Driven two-mode Jaynes–Cummings model: bounds on ⟨σz⟩

A doublet (σz = ±1, σ₊ = σ₋† = |↑⟩⟨↓|) couples to untruncated oscillators a and b. In units of a's quantum,
H = a†a + b†b + 2.5σz + 0.3(abσ₊ + a†b†σ₋) + 0.5(σ₊ + σ₋).
Enclose ⟨σz⟩ in the lowest of the states that H connects to |0,0,↓⟩ (no quanta in a, none in b).

Bounds are rounded outwards (lower ones down, upper ones up), and pivots are rounded down. Widths come from the printed numbers.

abσ₊ annihilates |0,0,↓⟩, and σ₊ and a†b†σ₋ alternately generate |0,0,↓⟩, |0,0,↑⟩, |1,1,↓⟩, |1,1,↑⟩, |2,2,↓⟩, …. In this chain d(n) = ⟨n|H|n⟩ and β(n) = ⟨n−1|H|n⟩², counting sites from 0.
|j,j,↓⟩: d(2j) = j + j − 2.5 = 2j − 2.5, β(2j) = 0.09j².
|j,j,↑⟩: d(2j+1) = j + j + 2.5 = 2j + 2.5, β(2j+1) = 0.25.
Thus d = −2.5, 2.5, −0.5, 4.5, 1.5, 6.5, 3.5, 8.5, … and β = 0, 0.25, 0.09, 0.25, 0.36, 0.25, 0.81, 0.25, ….

The lowest state is a trial state for H + εσz, whose lowest level therefore obeys E(ε) ≤ E(0) + ε⟨σz⟩. So E(0) is needed from above, and E(±ε) from below. The state ψ = (50, −5, 1) has Σψ² = 2526 and Σdψ² = −6250 + 62.5 − 0.5 = −6188, and the links subtract 2(250√0.25 + 5√0.09) ≥ 253, so ⟨H⟩ ≤ (−6188 − 253)/2526 ≤ −2.5498. Its own value of σz, (−2500 + 25 − 1)/2526 ≈ −0.980, is no bound.

For ε = 0.05, d(2j) = 2j − 2.55 and d(2j+1) = 2j + 2.55. For any weight q > 0, a link can lower the energy by at most qψ(n)² + (β/q)ψ(n−1)², by a completed square. So H ≥ diag R, with R(n) = d(n) − q(n) − β(n+1)/q(n+1) and q(0) = 0. The weights q(2j) = 1.6j and q(2j+1) = 6.25 give
R(2j) = 2j − 2.55 − 1.6j − 0.04 = 0.4j − 2.59,
R(2j+1) = 2j + 2.55 − 6.25 − 0.05625(j+1) = 1.94375j − 3.75625.
Beyond site 3, R(n) ≥ R(4) = −1.79 ≥ x = −2.5991, so there the pivots of H − x, eliminated inwards by p(n) = d(n) − x − β(n+1)/p(n+1), are at least q(n). From q(4) = 3.2, rounding down:
p(3): 7.1491 − 0.36/3.2 → 7.0366
p(2): 2.0491 − 0.25/7.0366 → 2.0135
p(1): 5.1491 − 0.09/2.0135 → 5.1044
p(0): 0.0491 − 0.25/5.1044 → 0.0001
All are positive, so E(0.05) ≥ −2.5991.

For ε = −0.05, d(2j) = 2j − 2.45 and d(2j+1) = 2j + 2.45. The same q gives R(2j) = 0.4j − 2.49 and R(2j+1) = 1.94375j − 3.85625. Beyond site 3, R(n) ≥ R(4) = −1.69 ≥ x = −2.5011, and from q(4) = 3.2:
p(3): 6.9511 − 0.36/3.2 → 6.8386
p(2): 2.0511 − 0.25/6.8386 → 2.0145
p(1): 4.9511 − 0.09/2.0145 → 4.9064
p(0): 0.0511 − 0.25/4.9064 → 0.0001
So E(−0.05) ≥ −2.5011.

Hence ⟨σz⟩ ≥ (−2.5991 + 2.5498)/0.05 = −0.986 and ⟨σz⟩ ≤ (−2.5498 + 2.5011)/0.05 = −0.974. With more digits in the energies:
last site kept | ε | lower | upper | width/range of σz
1 | ±0.1 | −0.987 | −0.973 | 0.0070
1 | ±0.01 | −1.04 | −0.92 | 0.060
1 | ±0.001 | −1.54 | −0.42 | 0.56
3 | ±0.1 | −0.9810 | −0.9794 | 8.0e-4
3 | ±0.01 | −0.98034 | −0.98015 | 9.5e-5
3 | ±0.001 | −0.98038 | −0.98010 | 1.4e-4
5 | ±0.1 | −0.9810 | −0.9794 | 8.0e-4
5 | ±0.01 | −0.98032 | −0.98016 | 8.0e-5
5 | ±0.001 | −0.980250 | −0.980233 | 8.5e-6

The curvature −E″(0) ≈ 0.015 adds about 0.015|ε| to the width at small ε, while errors in the energies are divided by |ε|. From the row with last site 5 and ε = ±0.001, −0.980250 ≤ ⟨σz⟩ ≤ −0.980233.